Cutting a 12-site piece of the triangular lattice into fragments: lower bounds in the Hubbard model

The sites, with one orbital each, lie on a triangular grid:

 1   2
   3       4   5
 6   7   8   9
  10  11  12

The 20 nearest-neighbour bonds are 1–2–3, 4–5, 6–7–8–9, 10–11–12, 1–3, 3–6, 3–7, 4–8, 4–9, 5–9, 6–10, 7–10, 7–11, 8–11, 8–12 and 9–12. The Hamiltonian is H = −t Σ hᵢⱼ + U Σ nᵢ↑nᵢ↓, where hᵢⱼ = Σσ (c†ᵢσ cⱼσ + h.c.) hops along a bond. Here t = −1 and U = 6, so energies are in units of |t|.

We bound E₀, the lowest energy of this finite lattice model with 11 electrons, using interacting pieces of at most six sites.

Bounds are rounded outwards (lower ones down, upper ones up, after a tiny safety margin that can shift even round values), unless marked “about”. Gaps and percentages come from the printed numbers.

From above, the best determinant found gives −6.327 and a Lanczos vector of spin 1/2 over 731,808 determinants gives E₀ ≤ −7.874, with a hopping energy of −11.7. For a lower bound, put xᵢ = nᵢ − 1 and qᵢ = xᵢ²/2. Since Σxᵢ = −1, the on-site terms equal 6Σqᵢ − 3, and any multiple μ(Σxᵢ + 1) can be subtracted. If H is cut into pieces, E₀ is at least the sum of their lowest eigenvalues, each taken over all electron numbers N and spins S (Anderson's bound).

Start with the bonds. Each term is shared equally among those of the 20 pieces that contain it. Here μ = −3.6, which leaves a constant of 0.6. Like pieces share a row.

piece | how many | N, S | energy ≥
h₁₂ + 3(q₁ + q₂) + 1.8(x₁ + x₂) | 1 | 1, 1/2 | −1.301
h₁₃ + 3q₁ + 1.5q₃ + 1.8x₁ + 0.9x₃ | 3 | 2, 0 | −1.232
h₃₆ + 1.5q₃ + 2q₆ + 0.9x₃ + 1.2x₆ | 5 | 2, 0 | −1.317
h₃₇ + 1.5q₃ + 1.2q₇ + 0.9x₃ + 0.72x₇ | 4 | 2, 0 | −1.440
h₄₅ + 2q₄ + 3q₅ + 1.2x₄ + 1.8x₅ | 1 | 1, 1/2 | −1.252
h₄₈ + 2q₄ + 1.2q₈ + 1.2x₄ + 0.72x₈ | 4 | 2, 0 | −1.379
h₆,₁₀ + 2(q₆ + q₁₀) + 1.2(x₆ + x₁₀) | 1 | 2, 0 | −1.237
h₇₈ + 1.2(q₇ + q₈) + 0.72(x₇ + x₈) | 1 | 2, 0 | −1.489

So E₀ ≥ 0.6 − 1.301 − 3×1.232 − 5×1.317 − 4×1.440 − 1.252 − 4×1.379 − 1.237 − 1.489 = −26.236. The pieces' ground states disagree: ⟨q₅⟩ is 0.144 in {5, 9} but 0.262 in {4, 5} (the symmetry-averaged trial state has 0.072). Moving a little of a term to the piece where it contributes the higher energy raises the sum.

The next table tunes the shares, then adds a free-electron piece that spans the whole graph (its minimum is −Σ|one-electron levels|), and then lets overlapping pieces trade terms Sᵢ·Sⱼ, xᵢxⱼ and longer hops that cancel in the sum. Each entry has its own tuned μ. A piece that lies inside a larger one is dropped.

pieces | how many | sites in each | equal | tuned | free piece | trades | gap/hopping energy | seconds
bonds | 20 | 2 | −26.20 | −25.84 | −14.90 | −14.90 | 60% | 1.4
stars (a site and its neighbours) | 5 | 5–6 | −9.97 | −8.91 | −8.91 | −8.82 | 8.1% | 9.8
connected triples | 35 | 3 | −16.54 | −11.65 | −11.44 | −11.35 | 30% | 9.7
triangles | 9 | 3 | −13.15 | −11.80 | −11.51 | −11.47 | 31% | 1.3
connected sets of four | 62 | 4 | −16.05 | −9.88 | −9.88 | −9.67 | 15% | 110
fused triangles (joined in pairs where they share a bond) | 8 | 3–4 | −10.95 | −10.13 | −10.12 | −9.95 | 18% | 1.7

For the stars, the three steps remove 51%, 0% and 4% of the equal shares' gap. Without the free piece, the tuned bonds do worse than simply dropping U, which gives about −16.81.

Here is a whole certificate on the stars, with the shares from the column “tuned” rounded. Here μ = −1.36, which leaves a constant of −1.64. A piece's slack is its mean in the trial state less its bound.

piece | copies | N, S | energy ≥ | slack
h₁₂ + h₁₃ + h₂₃ + 0.28h₃₆ + 0.35h₃₇ + 0.03h₆₇ + 6(q₁ + q₂) + 3.97q₃ + 0.33q₆ + 0.36q₇ + 1.36(x₁ + x₂) + 0.88x₃ + 0.06x₆ + 0.05x₇ | 1 | 5, 1/2 | −1.289 | 0.157
0.72h₃₆ + 0.65h₃₇ + 0.97(h₆₇ + h₇,₁₀) + h₆,₁₀ + 0.46h₇₈ + 0.64h₇,₁₁ + 0.29h₈,₁₁ + 0.88h₁₀,₁₁ + 2.03q₃ + 5.67q₆ + 4.42q₇ + 0.88q₈ + 5.71q₁₀ + 2.61q₁₁ + 0.48x₃ + 1.3x₆ + 1.14x₇ + 0.25x₈ + 1.32x₁₀ + 0.65x₁₁ | 1 | 6, 0 | −2.390 | 0.270
h₄₅ + h₅₉ + 0.57h₄₈ + 0.89h₄₉ + 0.54h₈₉ + 0.18h₈,₁₂ + 0.4h₉,₁₂ + 4.65q₄ + 6q₅ + 1.38q₈ + 4.15q₉ + 0.61q₁₂ + x₄ + 1.36x₅ + 0.21x₈ + 1.02x₉ + 0.01x₁₂ | 1 | 5, 1/2 | −1.621 | 0.150
0.43h₄₈ + 0.11h₄₉ + 0.5h₇₈ + 0.28h₇,₁₁ + 0.46h₈₉ + 0.63h₈,₁₁ + 0.78h₈,₁₂ + 0.6h₉,₁₂ + 0.87h₁₁,₁₂ + 1.35q₄ + 1.09q₇ + 3.61q₈ + 1.85q₉ + 2.6q₁₁ + 5.03q₁₂ + 0.36x₄ + 0.16x₇ + 0.89x₈ + 0.34x₉ + 0.57x₁₁ + 1.27x₁₂ | 1 | 6, 0 | −1.756 | 0.389
0.04(h₇₈ + h₈,₁₂) + 0.03h₇,₁₀ + 0.08(h₇,₁₁ + h₈,₁₁) + 0.12h₁₀,₁₁ + 0.13h₁₁,₁₂ + 0.13(q₇ + q₈) + 0.29q₁₀ + 0.79q₁₁ + 0.36q₁₂ + 0.01(x₇ + x₈) + 0.04x₁₀ + 0.14x₁₁ + 0.08x₁₂ | 1 | 5, 1/2 | −0.219 | 0.076

So E₀ ≥ −1.64 − 1.289 − 2.390 − 1.621 − 1.756 − 0.219 = −8.915. The slacks add up to 1.042, which is this certificate's gap up to rounding, and 37% of that lies in the piece on {4, 7, 8, 9, 11, 12}. The best entry in the table of all the cuts gives −8.82 ≤ E₀ ≤ −7.874.